6 + 7 unequal charges on the sphere S³ with the Coulomb repulsion 1/r

13 classical particles lie on the unit sphere in ℝ⁴: 6 of kind A with charge q = 1 and 7 of kind B with charge q = 2. A pair at chord distance r has the energy qq′ times 1/r. Enclose the lowest total energy E₀.

Bounds are rounded outwards (lower ones down, upper ones up). Unless stated otherwise, gaps come from the printed bounds.

With t = x·y = 1 − r²/2, two unit charges have f(t) = 1/(2 − 2t)^(1/2). The zonal polynomials of S³ are P₁ = t, P₂ = (4t² − 1)/3, P₃ = 2t³ − t, P₄ = (16t⁴ − 12t² + 1)/5, … By the addition theorem, Σ_ij z_i z_j P_k(t_ij) ≥ 0 for any weights z.

First take z = q. Then any h = Σ c_k P_k ≤ f with c₁, c₂, … ≥ 0 gives E₀ ≥ [400c₀ − 34h(1)]/2, as Σq = 20 and Σq² = 34. That is the Delsarte–Yudin problem for M = 200/17 ≈ 11.765 equal particles. If their low multipoles vanished, a particle's partners would have Σ t^j = M⟨t^j⟩ − 1, with the uniform average ⟨t^j⟩, that is −1, 1.9412, −1, 0.4706, … The best h of degree m touches f at the nodes t of their Gauss or Radau rule, with weights w, and proves 17 Σ w f. The table uses the unrounded t and w.
m | t (w) | f(t) | lower bound
1 | −0.093 (10.76) | 0.6764 | 123.77
2 | −1 (1.86), 0.096 (8.91) | 0.5000, 0.7439 | 128.42
3 | −0.656 (3.78), 0.212 (6.98) | 0.5495, 0.7967 | 129.891

A single h touches f at the same t for all pairs, whatever their charges. Instead give pairs of the kinds a and b their own h_ab = c_ab + Σ G_k[a, b] P_k ≤ f. If the matrices G_k are positive semidefinite, each multipole term T_k = ½ Σ_ij q_i q_j G_k[a_i, a_j] P_k(t_ij) is nonnegative, and E is a constant plus Σ_pairs qq′(f − h_ab) + Σ T_k. A certificate of degree 3, checked in interval arithmetic, is
h_AA = 0.78708 + 0.4847 P₁ + 0.2805 P₂ + 0.1276 P₃
h_AB = 0.77976 + 0.4466 P₁ + 0.2298 P₂ + 0.0801 P₃
h_BB = 0.76938 + 0.4115 P₁ + 0.1883 P₂ + 0.0503 P₃
The G_k pass an exact positivity test, with determinants 2.5×10⁻⁶, 1.0×10⁻⁵, 2.3×10⁻⁶. The constant is qq′c_ab for each pair, less ½q² Σ_k G_k[a, a] for each particle:
E₀ ≥ 15 × 0.78708 + 84 × 0.77976 + 84 × 0.76938 − 3 × 0.8928 − 14 × 0.6501 = 130.15416.

Semidefinite programs give the best certificates. The middle columns are the dual optimum's nearest shell with at least 0.05 partners, as t (partners), and are uncertified.
degree | A around A | A around B | B around B | lower bound | seconds
1 | −0.016 (5) | −0.071 (6) | −0.128 (6) | 123.83 | 0.08
2 | 0.22 (4.73) | 0.132 (4.58) | 0.035 (5.26) | 128.53 | 0.1
3 | 0.428 (2.3) | 0.27 (3.95) | 0.103 (4.19) | 130.156 | 0.1
4 | 0.42 (2.7) | 0.27 (3.72) | 0.106 (4.32) | 130.157 | 0.2
7 | 0.42 (2.7) | 0.27 (3.72) | 0.106 (4.33) | 130.157 | 0.3
14 | 0.42 (2.7) | 0.271 (3.72) | 0.106 (4.33) | 130.157 | 0.6

The best of 800 numerical descents has its nearest pairs in these ranges (up to four in a row).
pairs | t (partners) | energy of all such pairs
A around A | 0.48 to 0.35 (2.33), 0.2 (0.33), −0.33 (0.67), −0.55 to −0.58 (1.33) | 11.352
A around B | 0.37 to 0.25 (3.14), 0.09 (0.29), −0.04 (0.29), −0.39 to −0.4 (0.43) | 61.139
B around B | 0.21 to 0.02 (4), −0.1 (0.29), −0.25 (0.29), −0.7 (0.57) | 57.811
So 130.157 ≤ E₀ ≤ 130.302. Relative to the correlation energy (the 25.03 saved over random positions), the gap is 1.6% with a single h of degree 3, and with matrices 26% at degree 1, 7.1% at 2, 0.58% at 3, 0.58% at 4, 0.58% at 7 and 0.58% at 14.

From unrounded values, the last gap comes from f − h on AB pairs (50%), f − h on BB pairs (22%), f − h on AA pairs (14%), T₄ (6%) and other terms, each no larger (8% in all). In the degree-14 certificate, the top eigenvectors of G₁, G₂, …, times the charges, weight a B 1.84, 1.63, 1.23, 0.28 times as much as an A, against the charge ratio 2.